Gap of a valence-bond solid of spins 3/2 and 2

An infinite chain repeats the sites A, B, C, of spins 3/2, 3/2, 2. H = Σhᵢ has P(3) on AB, P(5/2) + 3P(7/2) on BC and P(5/2) + 3P(7/2) on CA, where P(J) projects two neighbours on total spin J. Bound the bulk gap Δ.

All bounds are rounded outwards (lower ones down, upper ones up). The percentage width comes from the printed bounds, as does the percentage after “at least”, which is rounded down.

The ground state Ω has n = 1, 2, 2 spin-½ singlets on AB, BC, CA, which caps J at 2, 3/2, 3/2, and is unique by the AKLT argument. With x = Sᵢ·Sᵢ₊₁:
AB: J = 0, 1, 2, 3 has x = −15/4, −11/4, −3/4, 9/4, so h = (4x + 15)(4x + 11)(4x + 3)/5760
BC, CA: J = 1/2, 3/2, 5/2, 7/2 has x = −9/2, −3, −1/2, 3, so h = −(2x + 9)(x + 3)(x − 10)/210

Upper bounds. The single mode ΣuᵢSᵢᶻΩ is orthogonal to Ω. Sᵢᶻ raises a bond's total spin J by at most 1, so the bond costs K|uᵢ − uᵢ₊₁|², with K the product of the top J's probability, the mean squared matrix element and the first penalty. Correlations are ⟨SᵢᶻSⱼᶻ⟩ = (Sᵢ+1)(Sⱼ+1)/3 times −n/(n+2) for each bond between.
bond | J: probability | squared element | K | −n/(n+2)
AB | 0: 1/6, 1: 5/12, 2: 5/12 | 2 → 3: 7/20 | 7/48 | −1/3
BC | 1/2: 1/2, 3/2: 1/2 | 3/2 → 5/2: 7/10 | 7/20 | −1/2
CA | 1/2: 1/2, 3/2: 1/2 | 3/2 → 5/2: 7/10 | 7/20 | −1/2
For uᵢ = (−1)ⁱ a cell has energy 203/60 and squared norm 173/11, so Δ ≤ 0.216. Multiplying uᵢ by 2, 2, 1 on A, B, C changes these to 259/30 and 448/11, so Δ ≤ 0.212. Optimizing a plane wave that alters Ω's matrix-product tensors on 1, 2, 3 sites (13, 51, 210 parameters, 0.1 s) gives Δ ≤ 0.212, 0.1843, 0.1831 at a phase per cell of π. On 2 sites, waves with Sᶻ = 0, 1, 2 give 0.1843, 0.1843, 0.510.

On three sites the penalized spins of the two bonds overlap by 6j symbols. The lowest sectors of h₁ + h₂ with several states in which both bonds can be penalized:
sites | total spin | bond spins | overlaps | least nonzero level
ABC | 1 | 3 × 5/2 | [[√2/10]] | 50E² − 100E + 49 = 0, E = (10 − √2)/10
ABC | 2 | 3 × 5/2,7/2 | [[3√21/35,√7/35]] | 175E³ − 875E² + 1195E − 441 = 0, E = 0.6036
ABC | 3 | 3 × 5/2,7/2 | [[9√7/35,√70/35]] | 175E³ − 875E² + 1114E − 252 = 0, E = 0.2873
ABC | 4 | 3 × 5/2,7/2 | [[√35/7,√14/7]] | 7E² − 35E + 38 = 0, E = (35 − √161)/14
BCA | 1 | 5/2 × 5/2 | [[3/10]] | 7/10
BCA | 2 | 5/2,7/2 × 5/2,7/2 | [[47/70,4√3/35], [4√3/35,1/35]] | (350E² − 1135E + 294)(350E² − 1665E + 1764) = 0, E = 0.2839
BCA | 3 | 5/2,7/2 × 5/2,7/2 | [[23/35,6√10/35], [6√10/35,1/7]] | (35E − 102)(35E² − 178E + 168) = 0, E = (89 − √2041)/35
BCA | 4 | 5/2,7/2 × 5/2,7/2 | [[−3/7,2√10/7], [2√10/7,3/7]] | 22/7
CAB has the same least levels as ABC.
Over all sectors, listed or not, the nonzero levels are at least 0.2873 on ABC and CAB; 0.2838 on BCA. As H² ≥ Σ(hᵢ + hᵢ₊₁)² − Σhᵢ², and h² is at most its largest weight times h, H² ≥ γH holds with γ, set by BC, equal to 0.2873 + 0.2838 − 3, which is not positive.

Lower bounds. Let εₘ be the least nonzero level of m consecutive terms with open ends. Terms more than 1 apart commute, so their products are ≥ 0, and ‖h‖ ≤ 3. Squaring the block and adding its translates, as Knabe did, then gives Δ ≥ (mεₘ − 3)/(m − 1), which no length below makes positive. More flexibly, a semidefinite program makes Σᵢⱼhᵢhⱼ/(m − |i − j|) − γΣhᵢ/m + Y⊗1 − 1⊗Y ≥ 0 on the block, where Y acts on the excited states of m − 1 terms, within each total spin. Over all translates Y cancels and only distant products are missing, so H² ≥ γH and Δ ≥ γ.
m | largest matrix | εₘ ≥ | its total spin and sites | unknowns in Y | γ | seconds
2 | 4 | 0.2838 | 2, BCA | 5 | fails (≈ −0.47) | 0.04
3 | 13 | 0.2590 | 3/2, ABCA | 61 | 0.0837 | 0.2
4 | 46 | 0.2199 | 3, ABCAB | 777 | 0.1776 | 0.9
5 | 160 | 0.2221 | 2, BCABCA | – | not run | 0.3

What mattered at m = 4. Each version of that inequality is limited by a worst block state (uncertified), whose products at distance 0, 1, … add up to about the best γ, in units of its energy. With Y = 0 it has 15, 35, 35, 15% of its energy on successive terms, whereas Y forces equal shares, on average over where the block starts.
version | % of its energy in the leading parts of h | products by distance | γ
Y = 0 | BC(5/2): 34, CA(5/2): 34, AB(3): 30, BC(7/2): 1, the rest: 1 | 1.0248, −1.1505, 0.1332, 0.0008 | 0.00820
no products beyond distance 1 | BC(5/2): 33, CA(5/2): 33, AB(3): 32, BC(7/2): 1, the rest: 1 | 1.036, −1.106 | none
full | BC(5/2): 34, CA(5/2): 34, AB(3): 30, BC(7/2): 1, the rest: 1 | 1.021, −0.964, 0.118, 0.002 | 0.1776

So 0.1776 ≤ Δ ≤ 0.1831, a width of 3.0% of the upper bound. The bound from the best explicit u above is too high by at least 15%.